An electron and a repulsive charge in a hard sphere with a square-planar field and a magnetic field

In atomic units and without spin, H = ½(p + A)² + 1/r + 20(x⁴ − 6x²y² + y⁴), with A = 5(−y, x, 0), in the continuum ball r < 1, with ψ = 0 at its wall. Enclose E, the lowest level with L_z ≡ 3 mod 4 and odd parity in z. Levels are counted within that sector.

Bounds are rounded outwards (lower ones and floors down, upper ones up). Gaps come from the printed numbers.

Split off U = 20(x⁴ − 6x²y² + y⁴) + 12.5(x² + y²), which is at least −20 in the ball. The rest, including 5L_z, separates, and local energies bound its first levels:
level | orbital (m) | at least | with U = −20
1 | 3d (−1) | 13.23 | −6.77
2 | 5g (−1) | 29.91 | 9.91
3 | 7i (−5) | 31.60 | 11.60
4 | 4d (−1) | 38.38 | 18.38
5 | 5g (3) | 49.91 | 29.91
6 | 7i (−1) | 51.60 | 31.60
7 | 9l (−5) | 58.09 | 38.09

Try f = r²(1 − r)Y(2, −1), where Y(ℓ, m) are normalized spherical harmonics with Condon–Shortley signs.
  (x⁴ − 6x²y² + y⁴)Y(2, −1) = r⁴[−(8√42/231)Y(4, 3) + (4√182/1001)Y(6, 3) + (4√30030/3003)Y(6, −5)], and ⟨r⁴⟩ = 42/143.
  (x² + y²)Y(2, −1) = r²[(4/7)Y(2, −1) − (2√6/21)Y(4, −1)], and ⟨r²⟩ = 28/55.
With ⟨½p²⟩ = 18 and ⟨1/r⟩ = 3/2, E ≤ 18 + 1.5 − 5 + 40/11 ≤ 18.14, and the variance is 153.9. Temple's bound E ≥ ⟨H⟩ − variance/(ρ − ⟨H⟩) needs a floor ρ under level 2 but above ⟨H⟩, and 9.91 is too low.

To raise it, replace U by sU − 20(1 − s), so that every level rises with s. A floor ρ for one level then stays valid at larger s. There, each negative root of (H − ρ)v = μ(H − ρ)²v in a basis gives a floor ρ + 1/μ for one of the levels below (Lehmann). With 168 polynomials, and each s chosen beforehand from their Ritz values:
s | floor used | new floors, from level 1 | seconds, given the matrices
0.25 | 38.09 for level 7 | −0.99, 15.69, 18.09, 24.07, 36.10, 37.51 | 0.01
0.75 | 36.10 for level 5 | 10.46, 27.05, 30.94, 35.53 | 0.01
0.9 | 35.53 for level 4 | 13.88, 30.43, 34.71 | 0.01
1 | 34.71 for level 3 | 16.15, 32.68 | 0.01
With ρ = 32.68 as the floor for level 2, the single function f gives E ≥ 18.136 − 153.9/14.54 ≥ 7. Two orthogonal functions, each normalized, do better:
function | row of H | row of H² | coefficient
r²(1 − r)Y(2, −1) | 18.1364, 7.4678 | 482.784, 885.686 | 30
r²(1 − r)(r − 7/10)Y(2, −1) | 7.4678, 48.2473 | 885.686, 4069.387 | −7
That mixture has ⟨H⟩ ≈ 15550.4017/949 ≈ 16.3861, ⟨H²⟩ ≈ 261917.443/949 ≈ 275.993 and variance 7.49, so 15.92 ≤ E ≤ 16.39.

Lehmann's lower bound is Temple's for the best mixture. Here it and Ritz's upper bound use polynomials in r, x, y and z that vanish at the wall, and Δ ≈ 16.5 is the distance to level 2.
degree | functions | Lehmann from 32.68 | Ritz | gap/Δ | seconds, given the matrices
3 | 1 | 7 | 19 | 0.73 | 0.004
4 | 2 | 15.92 | 16.39 | 0.028 | 0.003
5 | 5 | 15.97 | 16.27 | 0.018 | 0.003
6 | 8 | 16.130 | 16.214 | 0.0051 | 0.005
7 | 14 | 16.139 | 16.178 | 0.0024 | 0.005
9 | 30 | 16.1519 | 16.1538 | 1.2e-4 | 0.006
11 | 55 | 16.15316 | 16.15346 | 1.8e-5 | 0.009
13 | 91 | 16.1532974 | 16.1533054 | 4.8e-7 | 0.01
The first floor, 9.91, is below E itself.

The best function has ⟨x⁴ − 6x²y² + y⁴⟩ ≈ −0.00899 (f has 0) and ⟨x² + y²⟩ ≈ 0.231 (f has 0.291), and its largest weights are 0.9912 on Y(2, −1), 0.0052 on Y(4, −1), 0.0028 on Y(6, −5), 7.4e-4 on Y(4, 3) and 2.1e-5 on Y(6, −1) (uncertified).

Scaling the applied fields:
factor | steps in s | level 2's floor before | after | lower | upper
0.1 | 1 | 32.41 | 34.13 | 17.7654 | 17.7655
0.3 | 1 | 27.41 | 33.06 | 17.0089 | 17.0090
0.7 | 4 | 17.41 | 32.87 | 16.2010 | 16.2011
1 | 4 | 9.91 | 32.68 | 16.1532 | 16.1534
1.3 | 4 | −1.90 | 23.80 | 16.5034 | 16.5035